Cutting a 12-site piece of the square lattice into fragments: lower bounds in the Hubbard model

The sites, with one orbital each, lie on a square grid:

 1   2   3   4
 5   6   7   8
 9  10  11  12

The 17 nearest-neighbour bonds are 1–2–3–4, 5–6–7–8, 9–10–11–12, 1–5, 2–6, 3–7, 4–8, 5–9, 6–10, 7–11 and 8–12. The Hamiltonian is H = −t Σ hᵢⱼ + U Σ nᵢ↑nᵢ↓, where hᵢⱼ = Σσ (c†ᵢσ cⱼσ + h.c.) hops along a bond. Here t = 1 and U = 12, so energies are in units of t.

We bound E₀, the lowest energy of this finite lattice model with six electrons, using interacting pieces of at most six sites.

Bounds are rounded outwards (lower ones down, upper ones up, after a tiny safety margin that can shift even round values), unless marked “about”. Gaps and percentages come from the printed numbers.

From above, the best determinant found, with Sᶻ = 2, gives −8.381 and a Lanczos vector of spin 0 over 48,400 determinants gives E₀ ≤ −10.249, with a hopping energy of −11.1. For a lower bound, put xᵢ = nᵢ − 1 and qᵢ = xᵢ²/2. Since Σxᵢ = −6, the on-site terms equal 12Σqᵢ − 36, and any multiple μ(Σxᵢ + 6) can be subtracted. If H is cut into pieces, E₀ is at least the sum of their lowest eigenvalues, each taken over all electron numbers N and spins S (Anderson's bound).

Start with the bonds. Each term is shared equally among those of the 17 pieces that contain it. Here μ = −6. Like pieces share a row.

piece | how many | N, S | energy ≥
−h₁₂ + 6q₁ + 4q₂ + 3x₁ + 2x₂ | 8 | 1, 1/2 | −1.0001
−h₂₃ + 4(q₂ + q₃) + 2(x₂ + x₃) | 2 | 1, 1/2 | −1.0001
−h₂₆ + 4q₂ + 3q₆ + 2x₂ + (3/2)x₆ | 6 | 1, 1/2 | −1.0001
−h₆₇ + 3(q₆ + q₇) + (3/2)(x₆ + x₇) | 1 | 1, 1/2 or 2, 0 | −1.0001

So E₀ ≥ −8×1.0001 − 2×1.0001 − 6×1.0001 − 1.0001 = −17.0017.

The next table tunes the shares, then adds a free-electron piece that spans the whole graph (its minimum is −Σ|one-electron levels|), and then lets overlapping pieces trade terms Sᵢ·Sⱼ, xᵢxⱼ and longer hops that cancel in the sum. Each entry has its own tuned μ.

pieces | how many | sites in each | equal | tuned | free piece | trades | gap/hopping energy | seconds
bonds | 17 | 2 | −17.01 | −17.01 | −13.35 | −13.35 | 28% | 0.4
stars (a site and its neighbours) | 12 | 3–5 | −14.12 | −12.87 | −12.57 | −11.65 | 13% | 1.1
connected triples | 34 | 3 | −14.38 | −13.83 | −12.83 | −12.34 | 19% | 1.5
squares | 6 | 4 | −13.63 | −13.61 | −12.87 | −12.67 | 22% | 0.4
connected sets of four | 65 | 4 | −14.46 | −13.41 | −12.70 | −11.64 | 13% | 10
fused squares (joined in pairs where they share a bond) | 7 | 6 | −11.69 | −11.07 | −11.07 | −10.91 | 6.0% | 9.7

For the fused squares, the three steps remove 43%, 0% and 11% of the equal shares' gap. The connected triples end above the squares, although the latter have up to four sites. Without the free piece, the tuned bonds, connected triples, squares and connected sets of four do worse than simply dropping U, which gives about −13.37.

Here is a whole certificate on the fused squares, with the shares from the column “tuned” rounded. Here μ = −6.1, which leaves a constant of 0.6. One piece is left with no terms. Copies are images under the symmetries of H. A piece's slack is its mean in the symmetry-averaged trial state less its bound.

piece | copies | N, S | energy ≥ | slack
−0.7h₁₂ − 0.25(h₁₅ + h₆₇) − 0.5h₂₃ − 0.35h₂₆ − 0.1h₃₇ − 0.3h₅₆ + 5.9q₁ + 6.9q₂ + 2.2(q₃ + q₅) + 2.95q₆ + 0.85q₇ + 3x₁ + 3.55x₂ + 1.1(x₃ + x₅) + 1.5x₆ + 0.45x₇ | 4 | 3, 1/2 | −1.706 | 0.137
−0.3(h₁₂ + h₉,₁₀) − 0.75(h₁₅ + h₅₉) − 0.55(h₂₆ + h₆,₁₀) − 0.4h₅₆ + 6.1(q₁ + q₉) + 2.9(q₂ + q₁₀) + 7.6q₅ + 4.4q₆ + 3.1(x₁ + x₉) + 1.45(x₂ + x₁₀) + 3.9x₅ + 2.2x₆ | 2 | 3, 1/2 | −2.443 | 0.157

So E₀ ≥ 0.6 − 4×1.706 − 2×2.443 = −11.110. The slacks of all copies add up to 0.862, which is this certificate's gap up to rounding, and 64% of that lies in the piece on {1, 2, 3, 5, 6, 7} and its images. The best entry in the table of all the cuts gives −10.91 ≤ E₀ ≤ −10.249.